Building the Kantorovich potential of three electrons on 8 sites of a square lattice

A finite lattice model has three electrons, at most one per site. The sites are A (0,0), B (1,0), C (2,0), D (0,1), E (1,1), F (2,1), G (1,2), H (2,2):

  A B C
  D E F
    G H

The gate-screened pair energy 120(1/r − 1/√(r² + 36)) is rounded to w = 100, 65, 41, 35, 24 at squared distances r² = 1, 2, 4, 5, 8. The mean occupations are ρ = A 0.5, B 0.5, C 0.5, D 0.3, E 0.2, F 0.1, G 0.4, H 0.5. A plan is a mixture of configurations (lists of occupied sites) with these means, and V is the least mean repulsion of any plan. No quantum state with these occupations has less.

The pair energies are
    B   C   D   E   F   G   H
A 100  41 100  65  35  35  24
B     100  65 100  65  41  35
C          35  65 100  35  41
D             100  41  65  35
E                 100 100  65
F                      65 100
G                         100

Given any potential u on the sites, call a configuration's repulsion minus its sum of u its net energy. If c is the lowest of the 56 net energies, averaging gives V ≥ c + Σ u_i ρ_i. Start from the Hartree potential Σ_{j≠i} w_ij ρ_j, rounded: u = A 143, B 180, C 139, D 168, E 228, F 208, G 152, H 124. The lowest is BDF, with c = 171 − 180 − 168 − 208 = −385, so V ≥ −385 + 470.6 = 85.6.

If every lowest configuration has at most k electrons in a set S, but ρ(S) > k, raising u on S by δ gains δ(ρ(S) − k), until a fuller configuration ties. Each step scans many sets for an S with a large gain. It lists the configurations that are lowest, then one that ties with them soonest and its present net energy. A site written twice counts double, and is raised by 2δ.
1. S = ABCDEGH has ρ = 2.9 but gets 2 from BDF. AEH has 3 there, at 154 − 143 − 228 − 124 = −341, so δ = 44. Now u = (187, 224, 183, 212, 272, 208, 196, 168), c = −473, V ≥ 125.2.
2. S = CFGH has ρ = 1.5 but gets 1 from AEH, BDF. BFG has 2 there, at 171 − 224 − 208 − 196 = −457, so δ = 16. Now u = (187, 224, 199, 212, 272, 224, 212, 184), c = −489, V ≥ 133.2.
3. S = ABCFH has ρ = 2.1 but gets 2 from AEH, BDF, BFG. ACH has 3 there, at 106 − 187 − 199 − 184 = −464, so δ = 25. Now u = (212, 249, 224, 212, 272, 249, 212, 209), c = −539, V ≥ 135.7.
4. S = BCDEGH has ρ = 2.4 but gets 2 from ACH, AEH, BDF, BFG. BDH has 3 there, at 135 − 249 − 212 − 209 = −535, so δ = 4. Now u = (212, 253, 228, 216, 276, 249, 216, 213), c = −547, V ≥ 137.3.
5. S = ABCDEG has ρ = 2.4 but gets 2 from ACH, AEH, BDF, BDH, BFG. ACE has 3 there, at 171 − 212 − 228 − 276 = −545, so δ = 2. Now u = (214, 255, 230, 218, 278, 249, 218, 213), c = −551, V ≥ 138.1.
6. S = BCEGH has ρ = 2.1 but gets at most 2 from ACE, ACG, ACH, AEH, BDF, BDH, BFG. CEH has 3 there, at 171 − 230 − 278 − 213 = −550, so δ = 1. Now u = (214, 256, 231, 218, 279, 249, 219, 214), c = −553, V ≥ 138.2.
7. S = ABBCEGH has ρ = 3.1 but gets 3 from ACE, ACG, ACH, AEH, BDH, BFG, CEH. BEH has 4 there, at 200 − 256 − 279 − 214 = −549, so δ = 4. Now u = (218, 264, 235, 218, 283, 249, 223, 218), c = −565, V ≥ 138.6.

The lowest configurations can now be mixed into ρ, and such a plan attains the bound:
probability | configuration | repulsion | sum of u
0.3 | ACG | 41 + 35 + 35 = 111 | 676
0.3 | BDH | 65 + 35 + 35 = 135 | 700
0.1 | ACE | 41 + 65 + 65 = 171 | 736
0.1 | ACH | 41 + 24 + 41 = 106 | 671
0.1 | BEH | 100 + 35 + 65 = 200 | 765
0.1 | BFG | 65 + 41 + 65 = 171 | 736
Hence V = 0.3·111 + 0.3·135 + 0.1·171 + 0.1·106 + 0.1·200 + 0.1·171 = 138.6, which is 96.23 below the mean field, Σ_{i<j} w_ij ρ_i ρ_j = 234.83. Relative to that 96.23, the gap was 55% initially, 5.6% after step 2, 1.4% after step 4 and 0.42% after step 6.